At which order in the interaction does each density-matrix bound fail? Triazene (H₂NNNH), (8e, 8o)

The model geometry is planar Cs, with these bond lengths in Å: N1–N2 1.32; N2–N3 1.24; N1–H1 1.02; N1–H2 1.01; N3–H3 1.04. Angles: N3–N2–N1 120°, H1–N1–N2 122°, H2–N1–N2 117°, H3–N3–N2 112°. Dihedrals: N3–N2–N1–H1 0°, H3–N3–N2–N1 0°. H is the Coulomb Hamiltonian of 8 electrons in the 8 active orbitals of a ¹A′ CASSCF/cc-pVDZ solution, with 8 inner orbitals (7 a′, 1 a″) kept full. The orbitals listed are the canonical Hartree–Fock orbitals of this H. This finite model is defined by its integrals in double precision, and its lower bounds say nothing about the continuum.

Orbitals (Cs labels; main atomic weights):
1 (a′): σ(N–N, N–H); N1 2s 25%, N1 2p 18%, H2 1s 15%
2 (a′): σ(N2–N3, N1–H1); N3 2p 28%, N2 2p 28%, N1 2p 17%
3 (a′): σ(N1–H1, N1–H2); N1 2p 53%, H2 1s 19%
4 (a″): π(N2–N3); N3 2p 59%, N2 2p 38%
5 (a″): π*(N2–N3); N2 2p 51%, N3 2p 41%
6 (a′): σ*(N1–H1, N1–H2); H1 1s 39%, N1 2s 22%, H2 1s 19%
7 (a′): σ*(N1–H1, N1–H2); H2 1s 36%, N1 2p 29%, H1 1s 17%
8 (a′): σ*(N2–N3); N3 2p 29%, N2 2p 27%, N2 2s 15%

The determinant Φ with occupations |22220000⟩ lies at −165.0187 hartree. E is H's lowest singlet eigenvalue, in millihartree (mEh) from there, and −E will be called the correlation energy. Now let F be Φ's Fock operator and H(λ) = F + λ(H − F), with integrals again in double precision. E(λ) is its lowest singlet eigenvalue minus ⟨Φ|H(λ)|Φ⟩. How do the lower bounds on E(λ)/λ² depend on λ?

Energy bounds are rounded outwards (lower ones down, upper ones up). The gaps and percentages that follow come from the printed numbers.

⟨H⟩ is linear in the one- and two-electron density matrices (the moments), so its minimum under conditions that every state obeys is a lower bound, here certified in interval arithmetic. The minimizing moments are called the optimum. With annihilators a, occupations n = a†a and their total N, ⟨B†B⟩ ≥ 0 for any linear combination B of monomials aa (D), a†a† (Q) or a†a (G). For aaa (T1) or a†aa (T2), the three-electron terms cancel in ⟨B†B + BB†⟩ ≥ 0. The moments are spin-invariant, and obey the sum rules ⟨X(N − 8)⟩ = ⟨XS_z⟩ = 0 for X = 1 or a†a.

The orbital energies are −974, −879, −677, −473, 271, 692, 764, 933 mEh. As λ → 0, E/λ² tends to the MP2 energy. In it, moving electrons i,j → a,b gives −c(x² + y² − xy)/Δ, with the repulsion integrals x = (i,a|j,b) and y = (i,b|j,a), the rise Δ in orbital energies, and c = 1, 2 or 4 orderings of the indices. The largest terms are:
4,4 → 5,5: (4,5|4,5) = 174, so −174²/1488 = −20.3
2,4 → 5,8: (2,5|4,8) = 15 and (2,8|4,5) = 104, so −4×(15² + 104² − 15×104)/2556 = −14.8
1,4 → 5,8: (1,5|4,8) = 13 and (1,8|4,5) = 71, so −4×(13² + 71² − 13×71)/2651 = −6.5
1,3 → 6,7: (1,6|3,7) = −76 and (1,7|3,6) = −35, so −4×(76² + 35² − 76×35)/3107 = −5.6
3,3 → 7,7: (3,7|3,7) = 114, so −114²/2882 = −4.5
3,4 → 5,8: (3,5|4,8) = 7 and (3,8|4,5) = 48, so −4×(7² + 48² − 7×48)/2354 = −3.4
2,3 → 6,7: (2,6|3,7) = 58 and (2,7|3,6) = 32, so −4×(58² + 32² − 58×32)/3012 = −3.4
From unrounded integrals, all terms add up to −91.14 (uncertified).

Bounds on E/λ², from above by the numerically exact full-CI state Ψ, with each gap as a share of that correlation energy. Pauli caps each spin orbital at one electron, and – was not solved.
λ | weight of Φ | upper | D+Pauli | DQ | DG | DQG | DQG+T1 | DQG+T1+T2
1/32 | 0.99996 | −91.710 | −122716 (133709%) | −462 (404%) | −95.12 (3.7%) | −93.074 (1.5%) | −91.923 (0.23%) | –
1/16 | 0.99985 | −92.287 | −61515 (66556%) | −455 (393%) | −95.74 (3.7%) | −93.675 (1.5%) | −92.498 (0.23%) | –
1/8 | 0.9994 | −93.4682 | −30920 (32981%) | −442 (373%) | −97.02 (3.8%) | −94.915 (1.5%) | −93.682 (0.23%) | −93.4689 (0.00075%)
1/4 | 0.9973 | −95.9514 | −15637 (16197%) | −421 (339%) | −99.73 (3.9%) | −97.558 (1.7%) | −96.203 (0.26%) | −95.9552 (0.0040%)
1/2 | 0.9879 | −101.4981 | −8041 (7822%) | −390 (284%) | −105.94 (4.4%) | −103.62 (2.1%) | −101.972 (0.47%) | −101.5164 (0.018%)
1 | 0.934 | −116.1561 | −4340 (3636%) | −748 (544%) | −122.92 (5.8%) | −120.41 (3.7%) | −117.564 (1.2%) | −116.2982 (0.12%)
2 | 0.354 | −188.287 | −2587 (1274%) | −1790 (851%) | −199.39 (5.9%) | −196.66 (4.4%) | −190.48 (1.2%) | −188.859 (0.30%)
−1/2 | 0.9921 | −83.0787 | −12306 (14712%) | −648 (680%) | −86.23 (3.8%) | −84.502 (1.7%) | −83.598 (0.63%) | −83.0852 (0.0078%)
−1 | 0.974 | −76.4616 | −6802 (8796%) | −1991 (2504%) | −79.82 (4.4%) | −78.55 (2.7%) | −77.592 (1.5%) | −76.5082 (0.061%)
seconds at λ = 1 | – | – | 0.2 | 0.2 | 0.3 | 0.4 | 0.8 | 6.6

If a gap in E goes as λᵖ, then doubling λ multiplies the gap in E/λ² by 2ᵖ⁻².
conditions | λ | p
D+Pauli | 1/32 to 1/16 | 2 + log₂(61422.713/122624.29) = 1.0
DQ | 1/32 to 1/16 | 2 + log₂(362.713/370.29) = 2.0
DG | 1/32 to 1/16 | 2 + log₂(3.453/3.41) = 2.0
DQG | 1/32 to 1/16 | 2 + log₂(1.388/1.364) = 2.0
DQG+T1 | 1/32 to 1/16 | 2 + log₂(0.211/0.213) = 2.0
DQG+T1+T2 | 1/4 to 1/2 | 2 + log₂(0.0183/0.0038) = 4.3
To judge by these couplings: D+Pauli fails already at first order; DQ, DG, DQG and DQG+T1 get the second-order (MP2) term wrong; DQG+T1+T2 has an error that falls much faster than λ².

An eigenvalue is the least value of a condition's mean square over B with coefficients of norm 1. These are uncertified, like the moments below (– if above −10⁻⁵).
λ | 1/8 | 1/4 | 1/2 | 1 | 2 | −1/2 | −1
G at the DQ optimum | −0.017 | −0.064 | −0.24 | −3.0 | −3.0 | −0.34 | −3.0
T1 at the DQG optimum | −0.00005 | −0.00020 | −0.00087 | −0.0046 | −0.047 | −0.00056 | −0.0023
T2 at the DQG optimum | −0.00008 | −0.00035 | −0.0017 | −0.0090 | −0.085 | −0.0012 | −0.0045

At λ = 1/4, the DQ optimum violates G, for example on orbitals 6, 7 [σ*(N1–H1, N1–H2)]. For B = a†₇↑a₆↑, B†B = n₆↑(1−n₇↑) = n₆↑ − n₆↑n₇↑ has the rounded mean 0.000 in Ψ, but −0.003 in that optimum.

At λ = 1/4, the DQG optimum violates T1, for example on orbitals 1 [σ(N–N, N–H)], 4 [π(N2–N3)] and 5 [π*(N2–N3)]. Take B₁ = a₅↑a₁↓a₁↑ and B₂ = a₅↑a₄↓a₄↑ (braces are anticommutators).
rounded mean of | Ψ | DQG
{B₁†, B₁} = n₁↑n₁↓n₅↑ + (1−n₁↑)(1−n₁↓)(1−n₅↑) = 1 − n₁↑ − n₁↓ − n₅↑ + n₁↑n₁↓ + n₁↑n₅↑ + n₁↓n₅↑ | 0.00139 | 0.00117
{B₂†, B₂} = n₄↑n₄↓n₅↑ + (1−n₄↑)(1−n₄↓)(1−n₅↑) | 0.00002 | −0.00002
{B₁†, B₂} = [n₅↑ + (1−n₅↑)]a†₁↑a†₁↓a₄↓a₄↑ = a†₁↑a†₁↓a₄↓a₄↑ | 0.00006 | 0.00023
The last column's −0.00002 for B₂ is already impossible, and the cross term makes it worse. For B = B₁ − 3B₂, ⟨B†B + BB†⟩ = 0.00117 − 9×0.00002 − 6×0.00023 = −0.00039, against 0.00121 in Ψ.

At λ = 1/4, the DQG optimum violates T2, for example on orbitals 4 [π(N2–N3)], 5 [π*(N2–N3)] and 6 [σ*(N1–H1, N1–H2)]. Take B₁ = a†₄↓a₆↑a₅↑, B₂ = a†₅↓a₆↑a₄↑ and B₃ = a†₆↓a₅↑a₄↑.
rounded mean of | Ψ | DQG
{B₁†, B₁} = (1−n₄↓)n₅↑n₆↑ + n₄↓(1−n₅↑)(1−n₆↑) = n₄↓ − n₄↓n₅↑ − n₄↓n₆↑ + n₅↑n₆↑ | 0.99787 | 0.99833
{B₂†, B₂} = n₄↑(1−n₅↓)n₆↑ + (1−n₄↑)n₅↓(1−n₆↑) | 0.00136 | 0.00099
{B₃†, B₃} = n₄↑n₅↑(1−n₆↓) + (1−n₄↑)(1−n₅↑)n₆↓ | 0.00001 | 0.00000
{B₁†, B₂} = −[n₆↑ + (1−n₆↑)]a†₅↑a†₅↓a₄↓a₄↑ = −a†₅↑a†₅↓a₄↓a₄↑ | 0.03184 | 0.03178
{B₁†, B₃} = [n₅↑ + (1−n₅↑)]a†₆↑a†₆↓a₄↓a₄↑ = a†₆↑a†₆↓a₄↓a₄↑ | −0.00013 | −0.00231
{B₂†, B₃} = −[n₄↑ + (1−n₄↑)]a†₆↑a†₆↓a₅↓a₅↑ = −a†₆↑a†₆↓a₅↓a₅↑ | −0.00002 | −0.00014
For B = B₁ − 27B₂ − 24B₃, the last column gives ⟨B†B + BB†⟩ = 0.99833 + 729×0.00099 + 576×0.00000 − 54×0.03178 + 48×0.00231 − 1296×0.00014 = −0.06664, against 0.25603 in Ψ.

At λ = 2, the DQ optimum violates G, for example on orbitals 3 [σ(N1–H1, N1–H2)] and 5 [π*(N2–N3)]. For B = a†₃↑a₅↓, B†B = (1−n₃↑)n₅↓ = n₅↓ − n₃↑n₅↓ has the mean 0.053 in Ψ, but −0.766 in that optimum.

At λ = −1, the DG optimum violates Q, for example on orbitals 4 [π(N2–N3)] and 5 [π*(N2–N3)]. Take B₁ = a†₅↑a†₅↓ and B₂ = a†₄↑a†₄↓.
rounded mean of | Ψ | DG
B₁†B₁ = (1−n₅↑)(1−n₅↓) = 1 − n₅↑ − n₅↓ + n₅↑n₅↓ | 0.9818 | 0.9819
B₂†B₂ = (1−n₄↑)(1−n₄↓) = 1 − n₄↑ − n₄↓ + n₄↑n₄↓ | 0.0082 | 0.0084
B₁†B₂ = a₅↓a₅↑a†₄↑a†₄↓ = a†₄↑a†₄↓a₅↓a₅↑ | 0.0891 | 0.0940
In the last column the cross term's size exceeds the Cauchy–Schwarz limit √(0.9819×0.0084) = 0.0908. For B = B₁ − 10B₂, ⟨B†B⟩ = 0.9819 + 100×0.0084 − 20×0.0940 = −0.0581, against 0.0198 in Ψ.

The DQ gap is 93 times the DG gap with repulsion (λ = 1), and 570 times it with attraction (λ = −1).